Closed-form bounds for p-xylylene in the Hubbard model

The molecule is C₈H₈, with the SMILES C=C1C=CC(=C)C=C1. Its eight carbons, numbered in that order, have one π orbital each, and the eight bonds are 1–2–3–4–5–6, 7–8, 2–8 and 5–7. The Hamiltonian is H = −t Σ hᵢⱼ + U Σ nᵢ↑nᵢ↓, where hᵢⱼ = Σσ (c†ᵢσ cⱼσ + h.c.) hops along a bond. Here t = 1 and U = 3, so energies are in units of t.

We bracket E₀, the lowest energy of this finite lattice model with eight π electrons, from the bond graph and its spectrum. Working figures are rounded, while bounds come from interval arithmetic.

Bounds are rounded outwards (lower ones down, upper ones up), and working figures to the nearest. Gaps and percentages come from the printed bounds, and a percentage after “at least” is rounded down.

The graph is bipartite, with the four atoms 1, 3, 5 and 8 on one sublattice and four on the other, so by Lieb's theorem the ground state has spin 0. Its adjacency matrix A has no zero eigenvalues, and the eigenvalues are ±x, where y = x² solves y⁴ − 8y³ + 18y² − 12y + 1 = 0. So x = 2.1701, 1.4812, 1 and 0.3111. Dropping the repulsion gives E₀ ≥ −2Σx ≥ −9.925.

At half filling the repulsion equals 1.5Σ(nᵢ − 1)². Give each atom all of its repulsion and half of each hop. Its d neighbours act as one orbital with hopping √d/2, so that star's lowest energy is 0.75 − √(0.5625 + d). With two of degree 1, four of degree 2 and two of degree 3, E₀ ≥ −2×0.5000 − 4×0.8508 − 2×1.1375 = −6.6782.

Langer and Mattis's bound splits H − 6 by spin, into two copies of Tσ + 0.75Σsᵢ(nᵢσ − ½), where Tσ is one spin's hopping and sᵢ = 2nᵢ,−σ − 1 = ±1 is conserved. With s the diagonal matrix of those signs, each is at least −½tr√(A² + 0.5625 − 0.75(As + sA)). Changing sign on one sublattice reverses only the last term, so by concavity it can be dropped:
E₀ ≥ 6 − tr√(A² + 0.5625) ≈ 6 − 2(2.2960 + 1.6603 + 1.2500 + 0.8120) = −6.0366, and the certified bound is E₀ ≥ −6.037.

Counting closed walks avoids the eigenvalues. From tr A² = 16, Jensen's inequality gives E₀ ≥ 6 − 8√(2 + 0.5625) ≥ −6.807. The graph has eight bonds, 10 two-bond paths, 10 three-bond paths, two three-armed stars and one 6-cycle, so tr A⁴ = 2×8 + 4×10 = 56 and tr A⁶ = 2×8 + 12×10 + 6×10 + 12×2 + 12×1 = 232. The Gauss rule with these moments of y = x² has nodes at the roots of y² − 5y + 3, 0.697 and 4.303, with weights 5.109 and 2.891. It can only overestimate √(y + 0.5625), whose fourth derivative is negative, so E₀ ≥ −6.111, which recovers 90% of the 0.770 that Jensen lost.

For upper bounds, let the two spins fill the negative levels of −A with opposite staggered potentials ±Δ. At Δ = 1, with ω = √(x² + Δ²), each eigenvalue ±x contributes −x²/ω to the hopping energy and Δ/ω to the total staggered moment.

x | eigenvalues | ω | x²/ω | Δ/ω
2.1701 | 2 | 2.3894 | 1.9709 | 0.4185
1.4812 | 2 | 1.7872 | 1.2276 | 0.5595
1.0000 | 2 | 1.4142 | 0.7071 | 0.7071
0.3111 | 2 | 1.0473 | 0.0924 | 0.9548

The hopping energy is −7.9960, and the moment per atom is m = 0.65998. Each atom's double occupancy is (1 − mᵢ²)/4, and uneven moments only lower the total, so this spin-density wave's repulsion is at most 6(1 − m²) ≈ 3.3866, and E₀ ≤ −4.609. A self-consistent unrestricted determinant reaches −4.681, with |n↑ − n↓| = 0.82 (1, 6), 0.61 (3, 4, 7, 8) and 0.48 (2, 5) on the atoms in brackets.

The free determinant Φ can also be mixed with Σ(nᵢ↑ − ½)(nᵢ↓ − ½)Φ. Φ's bond orders pᵢⱼ = (sign A)ᵢⱼ are 0.758 (1–2), 0.453 (2–3) and 0.818 (3–4) up to symmetry. Before rounding, they have Σp⁴ = 1.817 over all pairs and Σp³ = 2.336 over bonds. By Wick's theorem the new state has norm² v = (8 + 2×1.817)/16 = 0.727, and lies (9.925 + 2×2.336)/(4v) = 5.020 above Φ. This two-state mixture has about −3.925 + 2.510 − √(2.510² + 9v), and gives E₀ ≤ −4.998.

A product of singlets puts the six-electron ground state on the hexagon {2, 3, 4, 5, 7, 8} (at most −4.4333), and leaves one electron on each of atoms 1 and 6. The other two bonds average to zero, so E₀ ≤ −4.433.

With the two-state mixture, −6.037 ≤ E₀ ≤ −4.998, a gap of 21% of that state's binding energy from separate atoms. A Lanczos vector over 4900 determinants reaches −5.463, so at least 44% of that gap is on the upper side. The ground state is also a trial state at any other U′, with energy E₀ + (U′ − 3)D, where D = Σ⟨nᵢ↑nᵢ↓⟩. Langer and Mattis's bound is −8.233 at U′ = 1 and −3.945 at U′ = 6.5, so (−3.945 + 5.463)/3.5 ≤ D ≤ (−5.463 + 8.233)/2. The mean double occupancy D/8 therefore lies between 0.054 and 0.174.